Choosing moments to bound the energy of a C₁₂H₁₂ hydrocarbon with one hexagon in the Hubbard model

The molecule is C₁₂H₁₂, with the SMILES C=Cc1ccc(C=C)c(C=C)c1. Its 12 carbons, numbered in that order, have one π orbital each, and the 12 bonds are 1–2–…–8, 9–10–11, 3–12, 6–9 and 9–12. The Hamiltonian is H = −Σ tᵢⱼhᵢⱼ + U Σ nᵢ↑nᵢ↓, where hᵢⱼ = Σσ (c†ᵢσ cⱼσ + h.c.) hops along a bond. The hopping tᵢⱼ is 1.1 on 1–2, 7–8 and 10–11, 0.9 on 2–3, 6–7 and 9–10, and 1 on the other bonds, with U = 2.

E₀ is the lowest energy of this finite lattice model with 12 π electrons. Which of 11 families of constraints raise a lower bound on it most cheaply?

Bounds are rounded outwards (lower ones down, upper ones up). Unless stated otherwise, gaps and percentages come from the printed numbers.

The Hückel levels are ±2.261, ±1.680, ±1.420, ±1.071, ±0.791 and ±0.583, so 12 free electrons close a shell below a gap of 1.166, at a total of −15.61. With the interaction, the best determinant found gives E₀ ≤ −9.609, and a Lanczos vector of spin 0 over 853,776 determinants gives E₀ ≤ −10.552. Their difference, 0.943, serves as the correlation energy.

A ground state makes the matrix ⟨A†B⟩ positive semidefinite for A, B in any list of operators, and has ⟨A†(Σnᵢ − 12)⟩ = 0, so the least ⟨H⟩ under these conditions is a lower bound. The first list has 1, cᵢσ, nᵢ, nᵢ↑nᵢ↓, cᵢ↑cᵢ↓, the spins Sᵢ and their adjoints. Averaging over spin rotations and particle–hole conjugation leaves 312 unknown moments, and the bound is −15.610, which up to rounding is no better than dropping the interaction. No state has the optimal moments found. They make atom 2 empty, single and double with probabilities p₀ = 0.000, p₁ = 1.000 and p₂ = 0.000, for which Cauchy–Schwarz limits √(⟨h₁₂⟩² + ⟨h₂₃⟩²) to √(8p₁)(√p₀ + √p₂) = 0.00, yet they have √(1.860² + 0.721²) = 1.99.

At atom 3 the equations of motion are
  [c₃↑, H] = −0.9c₂↑ − c₄↑ − c₁₂↑ + 2n₃↓c₃↑,
  [n₃↓c₃↑, H] = 2n₃↓c₃↑ − 0.9(n₃↓c₂↑ − S⁻₃c₂↓ + c†₂↓c₃↑c₃↓) − (n₃↓c₄↑ − S⁻₃c₄↓ + c†₄↓c₃↑c₃↓) − (n₃↓c₁₂↑ − S⁻₃c₁₂↓ + c†₁₂↓c₃↑c₃↓).
They suggest some of these 11 candidates, each taken together with adjoints, spin-rotated images and i ↔ j:
- Hubbard operators: nᵢ↓cᵢ↑ on the 12 atoms
- bond hops: c†ᵢσ cⱼσ′ on the 12 bonds
- bond pairs: cᵢσ cⱼσ′ on the 12 bonds
- spin-dressed electrons: Sᶻᵢcⱼ↑ + S⁻ᵢcⱼ↓ on the 12 bonds
- charge-dressed electrons: nᵢcⱼ↑ on the 12 bonds
- pair-dressed holes: c†ⱼ↓cᵢ↑cᵢ↓ on the 12 bonds
- electron triples: cᵢ↑cᵢ↓cⱼ↑ on the 12 bonds
- exchange operators: Sᵢ·Sⱼ on the 12 bonds
- distant spin dressings: Sᶻᵢcₖ↑ + S⁻ᵢcₖ↓ on the 15 pairs i, k two bonds apart
- distant hops: c†ᵢσ cₖσ′ on the 15 pairs i, k two bonds apart
- two-site density matrices: ρ ⪰ 0 on the 12 bonds

Each round tries every candidate left. The table gives the share of the remaining gap that it closes, and in brackets the moments that it adds. Of those that close at least 2% and a third of the round's largest share, the best per added moment is kept. A row ends when its family is kept. We stop after six rounds. Figures for sets whose bounds aren't printed use unrounded values.

candidate | round 1 | round 2 | round 3 | round 4 | round 5 | round 6
Hubbard operators | 93% (96) | 87% (84)
bond hops | 87% (369) | 77% (369) | 7% (369) | 12% (354) | 6% (324)
bond pairs | 50% (132) | 25% (132) | 0% (132) | 0% (117) | 0% (117) | 1% (102)
spin-dressed electrons | 0% (249) | 49% (237) | 59% (357)
charge-dressed electrons | 66% (249) | 40% (237) | 26% (357) | 16% (561) | 11% (785) | 10% (770)
pair-dressed holes | 58% (222) | 27% (222) | 14% (342) | 15% (576) | 10% (800) | 15% (770)
electron triples | 0% (159) | 6% (147) | 0% (147) | 0% (147) | 0% (147) | 0.1% (132)
exchange operators | 0% (186) | 0% (186) | 0% (186) | 0% (186) | 0% (186) | <0.1% (288)
distant spin dressings | 0% (344) | 12% (344) | 29% (494) | 41% (794)
distant hops | 0% (684) | 7% (684) | 0% (654) | 3% (601) | 0.1% (541) | 2% (482)
two-site density matrices | 44% (12)

round | added | moments | largest block | seconds for the kept set | E₀ ≥ | gap/correlation energy
1 | two-site density matrices | 324 | 13 | 0.5 | −13.385 | 300%
2 | Hubbard operators | 408 | 24 | 0.4 | −10.918 | 39%
3 | spin-dressed electrons | 765 | 48 | 0.9 | −10.702 | 16%
4 | distant spin dressings | 1559 | 78 | 4.2 | −10.641 | 9.4%
5 | bond hops | 1883 | 78 | 5.8 | −10.636 | 8.9%
6 | pair-dressed holes | 2653 | 102 | 12 | −10.623 | 7.5%

The spin-dressed electrons work together with the two-site density matrices: they raise the bound by under 0.001 in round 1, but by 1.385 in round 2. Once the Hubbard operators are in, the gain from bond hops falls from 2.193 to 0.026. Leaving one family out of the final set multiplies its gap by 1.03 (two-site density matrices), 4.1 (Hubbard operators), 2.4 (spin-dressed electrons), 1.59 (distant spin dressings), 1.13 (bond hops) and 1.18 (pair-dressed holes).

Here are some uncertified moments of the optima found, beside the trial state's. Spin correlations are left out where the energy needn't fix them yet.

moment | round 1 | round 2 | round 6 | trial state
⟨n₁↑n₁↓⟩ | 0.110 | 0.131 | 0.149 | 0.151
⟨n₂↑n₂↓⟩ | 0.110 | 0.156 | 0.164 | 0.165
⟨n₃↑n₃↓⟩ | 0.047 | 0.161 | 0.183 | 0.191
⟨n₄↑n₄↓⟩ | 0.060 | 0.148 | 0.171 | 0.181
⟨n₅↑n₅↓⟩ | 0.060 | 0.151 | 0.172 | 0.181
⟨h₁₂⟩ | 1.659 | 1.663 | 1.709 | 1.723
⟨h₂₃⟩ | 1.063 | 0.764 | 0.683 | 0.661
⟨h₃₄⟩ | 1.150 | 1.116 | 1.162 | 1.176
⟨h₃,₁₂⟩ | 1.156 | 1.154 | 1.190 | 1.202
⟨h₄₅⟩ | 1.300 | 1.280 | 1.280 | 1.288
⟨S₁·S₂⟩ | – | – | −0.462 | −0.467
⟨S₂·S₃⟩ | – | – | −0.076 | −0.064
⟨S₃·S₄⟩ | – | – | −0.212 | −0.204
⟨S₃·S₁₂⟩ | – | – | −0.220 | −0.213

The mean occupations per one-electron orbital, each rounded on its own, are:

level | round 1 | round 2 | round 6 | trial state
−2.261 | 1.985 | 1.976 | 1.962 | 1.964
−1.680 | 1.994 | 1.958 | 1.950 | 1.950
−1.420 | 1.956 | 1.943 | 1.937 | 1.937
−1.071 | 1.983 | 1.906 | 1.921 | 1.922
−0.791 | 1.986 | 1.845 | 1.901 | 1.915
−0.583 | 1.938 | 1.759 | 1.879 | 1.904
0.583 | 0.062 | 0.241 | 0.121 | 0.096
0.791 | 0.015 | 0.155 | 0.099 | 0.085
1.071 | 0.017 | 0.094 | 0.079 | 0.078
1.420 | 0.044 | 0.057 | 0.063 | 0.063
1.680 | 0.006 | 0.042 | 0.050 | 0.050
2.261 | 0.015 | 0.024 | 0.038 | 0.036

With the multipliers checked in interval arithmetic, the families kept give −10.623 ≤ E₀ ≤ −10.552. For other values of U, here is the bracket with the first list and Hubbard operators, and the share of it that one more family closes.

U | 1 | 4 | 8 | 16
E₀ ≤ | −12.847 | −7.257 | −4.127 | −2.148
E₀ ≥ | −12.956 | −8.123 | −5.171 | −2.877
bond hops | 0% | 4% | 4% | 2%
bond pairs | 0% | 0% | 0% | 0%
spin-dressed electrons | 59% | 56% | 56% | 60%
charge-dressed electrons | 31% | 22% | 21% | 18%
pair-dressed holes | 15% | 8% | 5% | 2%
electron triples | 0% | 0% | 0% | 0%
exchange operators | 0% | 0% | 0% | 0%
distant spin dressings | 30% | 24% | 19% | 11%
distant hops | 0% | 0% | 0% | 0%
two-site density matrices | 0% | 0% | 0% | 0%